He₄⁷⁺ as a kite: a lower bound from the local energy, built term by term

An electron moves around these fixed nuclei, with positions (x, y, z) in bohr:
  1: charge 2 at (0.84, 0, 0)
  2: charge 2 at (−0.6, 0, 0)
  3: charge 2 at (−0.12, 0.48, 0)
  4: charge 2 at (−0.12, −0.48, 0)
E is the ground-state energy. In atomic units, without the constant repulsion between the nuclei, H = −∇²/2 + V, where V is the sum over the nuclei of −(charge)/(distance from the nucleus). Write Δ for ∇².
A variational calculation with many Gaussians gives E ≈ −9.89 (computed). The task is to prove a lower bound without a basis set.

Terms that are alike share a coefficient, and are written as sums:
  Σ is over all the nuclei
  Σ_A is over nucleus 1
  Σ_B is over nucleus 2
  Σ_C is over nuclei 3 and 4
  Σ_K is over the pairs (2, 3) and (2, 4), 0.68 apart
  Σ_M is over the pairs (1, 3) and (1, 4), 1.1 apart
  Σ_N is over the pair (1, 2), 1.4 apart
  Σ_T is over the triple (2, 3, 4)
Inside a sum, a, b and d are the electron's distances from the first, second and third nucleus. So |∇a| = 1 and Δa = 2/a, and c = ∇a·∇b is the cosine of the angle between the directions to the two nuclei. Also r² = x² + y² + z².

The local energy of φ = exp(−S) is
  W = Hφ/φ = V + ΔS/2 − |∇S|²/2.
For any state ψ, integration by parts gives ⟨ψ|H − W|ψ⟩ = ∫|∇ψ − ψ∇φ/φ|²/2 ≥ 0, so E ≥ inf W (Barta's inequality). Here S must be finite inside the region. It may have cusps, but no kink across a surface, which would add a delta function to W. W is concave in the coefficients of S, so optimizing them is a convex problem with one constraint for each configuration, and only a few constraints are active. Adding a multiple of f to S changes W at the rate Δf/2 − ∇S·∇f. It can raise the best bound by at most its coefficient times the sum of these rates, weighted by the active constraints' Lagrange multipliers. Limits are for ε → 0⁺. Where W diverges, the constraint is that its leading coefficient is not negative, and the rates are those of that coefficient. The rates use the printed coefficients. Multipliers and optimized values are only computed. The multipliers add up to 1, apart from those where W diverges, and negligible ones are left out. “Proved” means that W ≥ the bound was verified for all configurations by interval arithmetic on boxes, with 1/r as a coordinate far away, and with each pole bounded through its coefficient. Proved bounds are rounded down, and the gaps and their percentages come from the bounds and E as printed.

Start with S = α Σ_A(a) + β Σ_B(a) + γ Σ_C(a), a product of orbitals on all the nuclei. W's poles at the nuclei must not be negative, so α ≥ 2, β ≥ 2 and γ ≥ 2. But far away all the ∇a are parallel, so |∇S|² tends to at least 64, and the best bound is only −32. S needs each cusp only near its own nucleus.

Each new term comes from a scan of simple ones, with additive constants sized from the variational calculation. Every candidate in turn is added, with all the coefficients roughly optimized, and one is picked by how close its bound comes to the computed E, with a penalty for a long formula. The other candidates shown are sampled afterwards, favouring those that gain, but leaving out any that beat it or nearly tie. Pairs of the candidates shown are tried too, though some may be skipped. A pair is kept only if it looks clearly better than those tried that include the term picked and have no tiny coefficient. The search also tries dropping a term that it added earlier, or changing any additive constant in it. These tries are reported only when they are adopted.

Round 1. About 240 candidates are tried for a term δf, including these:
  f = ln(1 + r²), Δf = 6/(1 + r²) − 4r²/(1 + r²)².
  f = ln(0.5 Σ_A(exp(−2a)) + Σ_B(exp(−2a)) + Σ_C(exp(−2a))).
  f = 1/Σ(a), for which, with m for the sum, ∇m = Σ((1)∇a), Δm = Σ(2/a) and Δf = 2|∇m|²/m³ − Δm/m².
  f = Σ_K(b/(0.5 + a)), Δf = Σ_K(2/(b(0.5 + a)) − 2b/(a(0.5 + a)²) − 2c/(0.5 + a)² + 2b/(0.5 + a)³).
With all the coefficients optimized again:
  f | best δ | bound
  ln(1 + r²) | no gain (meaning under about 1% of what is left to gain)
  ln(0.5 Σ_A(exp(−2a)) + Σ_B(exp(−2a)) + Σ_C(exp(−2a))) | −1.4 | −10.19
  1/Σ(a) | −3.3 | −26.29
  Σ_K(b/(0.5 + a)) | −1.4 | −21.81
Keep ln(0.5 Σ_A(exp(−2a)) + Σ_B(exp(−2a)) + Σ_C(exp(−2a))), so that S = α Σ_A(a) + β Σ_B(a) + γ Σ_C(a) + δ ln(0.5 Σ_A(exp(−2a)) + Σ_B(exp(−2a)) + Σ_C(exp(−2a))).
With δ = −1.38, γ = 0.17, β = 0.4 and α = 0.27, E ≥ −10.21 is proved, which leaves a gap of 0.32 to the computed E.
At the optimum, the active constraints are:
  (1) (−0.23, 0, 0.35), 0.51 from nucleus 2: multiplier 0.72
  (2) (−0.18, 0.64, 0), 0.17 from nucleus 3: multiplier 0.13
  (3) (−0.85, 0, 0), 0.25 from nucleus 2: multiplier 0.12
  (4) (0.92, 0, 0), 0.080 from nucleus 1: multiplier 0.03

Round 2. About 210 candidates are tried for a term ηf, including these:
  f = Σ_M(ab/(a + b)), Δf = Σ_M(2a/(b(a + b)) + 2b/(a(a + b)) + 2c/(a + b) − 2a(2 + c)/(a + b)² − 2b(2 + c)/(a + b)² + 4ab(1 + c)/(a + b)³).
  f = Σ_N((a − b)³), Δf = Σ_N(−6a²/b + 30a + 6b²/a − 30b − 12ac + 12bc).
  f = Σ_K(1/(a + b)), Δf = Σ_K(−2/(a(a + b)²) − 2/(b(a + b)²) + 4(1 + c)/(a + b)³).
  f = ln(1 + r²).
  f = Σ_B(ln(1 + a²)), Δf = Σ_B(6/(1 + a²) − 4a²/(1 + a²)²).
With all the coefficients optimized again:
  f | rates at (1), (2), (3), (4) | weighted sum | best η | bound
  Σ_M(ab/(a + b)) | 0.013, 0.44, −2.4, 14 | 0.20 | 0.040 | −10.19
  Σ_N((a − b)³) | 5.7, 2.6, −21, 74 | 4.1 | 0.0041 | −10.19
  Σ_K(1/(a + b)) | 2.6, 3.8, 7.4, 1.9 | 3.3 | 0.033 | −10.10
  ln(1 + r²) | 1.1, −1.4, −2.3, −2.5 | 0.26 | 0.66 | −10.13
  Σ_B(ln(1 + a²)) | 0.67, −0.96, 1.0, −2.9 | 0.39 | 0.22 | −10.14
Keep Σ_K(1/(a + b)), so that S = α Σ_A(a) + β Σ_B(a) + γ Σ_C(a) + δ ln(0.5 Σ_A(exp(−2a)) + Σ_B(exp(−2a)) + Σ_C(exp(−2a))) + η Σ_K(1/(a + b)).
With η = 0.03, δ = −1.394, γ = 0.19, β = 0.413 and α = 0.286, E ≥ −10.11 is proved, which leaves a gap of 0.22.
At the optimum, the active constraints are:
  (1) (−0.25, 0, 0.4), 0.53 from nucleus 2: multiplier 0.53
  (2) (−0.34, 0.25, 0), 0.32 from nucleus 3: multiplier 0.2
  (3) (−0.24, 0.67, 0), 0.22 from nucleus 3: multiplier 0.14
  (4) (1.03, 0, 0), 0.19 from nucleus 1: multiplier 0.11
  (5) (−0.93, 0, 0), 0.33 from nucleus 2: multiplier 0.02

Round 3. About 210 candidates are tried for a term ζf, including these:
  f = Σ_M(a/(a + b)), Δf = Σ_M(2/(a(a + b)) − 2(2 + c)/(a + b)² − 2a/(b(a + b)²) + 4a(1 + c)/(a + b)³).
  f = Σ_K(ln(1 + (a − b)²)), Δf = Σ_K(4(a − b)/(a(1 + (a − b)²)) − 4(a − b)/(b(1 + (a − b)²)) + 4(1 − c)/(1 + (a − b)²) + 8(a − b)²(c − 1)/(1 + (a − b)²)²).
  f = Σ_T(ln(a² + b² + d²)).
  f = Σ_N(1/(a² + b²)), Δf = Σ_N(−12/(a² + b²)² + 8a²/(a² + b²)³ + 8b²/(a² + b²)³ + 16abc/(a² + b²)³).
  f = 1/Σ(a).
  f = Σ_M(ab/(2 + a + b)), Δf = Σ_M(2a/(b(2 + a + b)) + 2b/(a(2 + a + b)) + 2c/(2 + a + b) − 2a(2 + c)/(2 + a + b)² − 2b(2 + c)/(2 + a + b)² + 4ab(1 + c)/(2 + a + b)³).
With all the coefficients optimized again:
  f | rates at (1), (2), (3), (4), (5) | weighted sum | best ζ | bound
  Σ_M(a/(a + b)) | 0.251, −1.35, −0.0911, 0.938, 0.358 | −0.039 | no gain
  Σ_K(ln(1 + (a − b)²)) | 2.6, 3.1, −2.2, −0.44, −2.4 | 1.6 | 0.069 | −10.044
  Σ_T(ln(a² + b² + d²)) | 0.48, 7.7, −3.9, −4.5, −4.8 | 0.66 | 0.022 | −10.097
  Σ_N(1/(a² + b²)) | 0.24, −0.67, 1.7, 1.7, 1.4 | 0.45 | 0.017 | −10.097
  1/Σ(a) | 0.20, −0.80, 0.63, 0.56, 0.70 | 0.11 | 0.058 | −10.098
  Σ_M(ab/(2 + a + b)) | 0.0047, 1.2, −0.43, 0.96, −2.0 | 0.25 | 0.29 | −10.059
Keep Σ_K(ln(1 + (a − b)²)), so that S = α Σ_A(a) + β Σ_B(a) + γ Σ_C(a) + δ ln(0.5 Σ_A(exp(−2a)) + Σ_B(exp(−2a)) + Σ_C(exp(−2a))) + η Σ_K(1/(a + b)) + ζ Σ_K(ln(1 + (a − b)²)).
With ζ = 0.07, η = 0.046, δ = −1.48, γ = 0.142, β = 0.412 and α = 0.24, E ≥ −10.045 is proved, which leaves a gap of 0.16.
At the optimum, the active constraints are:
  (1) (0.1, 0, 0.38), 0.65 from nuclei 3 and 4: multiplier 0.466
  (2) (−0.37, 0.21, 0), 0.31 from nucleus 2: multiplier 0.2
  (3) (−0.18, 0.68, 0), 0.21 from nucleus 3: multiplier 0.19
  (4) (−0.9, 0, 0), 0.30 from nucleus 2: multiplier 0.14
  (5) (−0.15, 0.49, 0), 0.032 from nucleus 3: multiplier 0.004
  (6) (ε − 0.6, 0, 0), on nucleus 2: εW → β − 1.3δ − 4.34η − 1.86ζ − 2 (to three digits), multiplier 0.069

Round 4. About 200 candidates are tried for a term κf, including these:
  f = Σ_M((a − b)³), Δf = Σ_M(−6a²/b + 30a + 6b²/a − 30b − 12ac + 12bc).
  f = z²/(0.3 + r²)², Δf = 2/(0.3 + r²)² − 28z²/(0.3 + r²)³ + 24r²z²/(0.3 + r²)⁴.
  f = ln(1.5 Σ_A(exp(−4a)) + Σ_B(exp(−4a)) + Σ_C(exp(−4a))).
  f = Σ_M(ln(0.3 + (a − b)²)), Δf = Σ_M(4(a − b)/(a(0.3 + (a − b)²)) − 4(a − b)/(b(0.3 + (a − b)²)) + 4(1 − c)/(0.3 + (a − b)²) + 8(a − b)²(c − 1)/(0.3 + (a − b)²)²).
With all the coefficients optimized again:
  f | rates at (1), (2), (3), (4), (5), (6) | weighted sum | best κ | bound
  Σ_M((a − b)³) | 2.5, −2.3, −7.2, −2.8, −110, 0 | −1.5 | −0.0087 | −10.038
  z²/(0.3 + r²)² | −12, 4.3, 1.6, 0.81, 3.2, 0 | −4.3 | −0.0019 | −10.037
  ln(1.5 Σ_A(exp(−4a)) + Σ_B(exp(−4a)) + Σ_C(exp(−4a))) | 4.9, −3.0, −3.7, 2.3, −100, −3.5 | 0.66 | 0.056 | −10.016
  Σ_M(ln(0.3 + (a − b)²)) | 13, −4.9, −1.4, −3.8, −43, 0 | 4.1 | 0.014 | −10.007
Keep Σ_M(ln(0.3 + (a − b)²)), so that S = α Σ_A(a) + β Σ_B(a) + γ Σ_C(a) + δ ln(0.5 Σ_A(exp(−2a)) + Σ_B(exp(−2a)) + Σ_C(exp(−2a))) + η Σ_K(1/(a + b)) + ζ Σ_K(ln(1 + (a − b)²)) + κ Σ_M(ln(0.3 + (a − b)²)).
With κ = 0.014, ζ = 0.1, η = 0.043, δ = −1.54, γ = 0.103, β = 0.398 and α = 0.187, E ≥ −10.01 is proved, which leaves a gap of 0.12.
At the optimum, the active constraints are:
  (1) (−0.02, 0, 0.28), 0.56 from nuclei 3 and 4: multiplier 0.308
  (2) (0.07, 0.71, 0), 0.30 from nucleus 3: multiplier 0.27
  (3) (−0.89, 0, 0), 0.29 from nucleus 2: multiplier 0.2
  (4) (−0.41, 0.15, 0), 0.24 from nucleus 2: multiplier 0.12
  (5) (−0.28, 0.3, 0), 0.24 from nucleus 3: multiplier 0.1
  (6) (−0.16, 0.48, 0), 0.040 from nucleus 3: multiplier 0.002

Round 5. About 190 candidates are tried for a term νf, including these:
  f = Σ_M(a/(a + b)).
  f = Σ_N(ab/(a + b)), Δf = Σ_N(2a/(b(a + b)) + 2b/(a(a + b)) + 2c/(a + b) − 2a(2 + c)/(a + b)² − 2b(2 + c)/(a + b)² + 4ab(1 + c)/(a + b)³).
  f = ln(Σ_A(exp(−4a)) + Σ_B(exp(−4a)) + 1.5 Σ_C(exp(−4a))).
  f = Σ_C(√(1 + a²)), Δf = Σ_C(3/√(1 + a²) − a²/((1 + a²)√(1 + a²))).
  f = ln(Σ_A(exp(−4a)) + Σ_B(exp(−4a)) + 0.7 Σ_C(exp(−4a))).
With all the coefficients optimized again:
  f | rates at (1), (2), (3), (4), (5), (6) | weighted sum | best ν | bound
  Σ_M(a/(a + b)) | 0.38, 0.84, 0.34, −0.88, −2.0, −18 | 0.070 | no gain
  Σ_N(ab/(a + b)) | −0.32, −0.82, −0.38, 1.9, 0.74, 0.14 | −0.094 | −0.60 | −9.988
  ln(Σ_A(exp(−4a)) + Σ_B(exp(−4a)) + 1.5 Σ_C(exp(−4a))) | 3.2, 0.99, 2.3, −4.2, −7.5, −84 | 0.29 | 0.020 | −10.004
  Σ_C(√(1 + a²)) | 1.4, −1.2, −2.2, 2.2, 2.1, 1.4 | 0.14 | 0.032 | −10.005
  ln(Σ_A(exp(−4a)) + Σ_B(exp(−4a)) + 0.7 Σ_C(exp(−4a))) | 3.4, 1.7, 1.4, −6.6, −5.1, −78 | 0.33 | 0.0082 | −10.005
Keep Σ_N(ab/(a + b)), so that S = α Σ_A(a) + β Σ_B(a) + γ Σ_C(a) + δ ln(0.5 Σ_A(exp(−2a)) + Σ_B(exp(−2a)) + Σ_C(exp(−2a))) + η Σ_K(1/(a + b)) + ζ Σ_K(ln(1 + (a − b)²)) + κ Σ_M(ln(0.3 + (a − b)²)) + ν Σ_N(ab/(a + b)).
With ν = −0.6, κ = 0.01, ζ = 0.12, η = 0.022, δ = −1.74, γ = −0.183, β = 0.683 and α = 0.428, E ≥ −9.992 is proved, which leaves a gap of 0.10.

In all, S = 0.428 Σ_A(a) + 0.683 Σ_B(a) − 0.183 Σ_C(a) − 1.74 ln(0.5 Σ_A(exp(−2a)) + Σ_B(exp(−2a)) + Σ_C(exp(−2a))) + 0.022 Σ_K(1/(a + b)) + 0.12 Σ_K(ln(1 + (a − b)²)) + 0.01 Σ_M(ln(0.3 + (a − b)²)) − 0.6 Σ_N(ab/(a + b))
gives E ≥ −9.992. The gap is 1.0% of the binding energy, −E.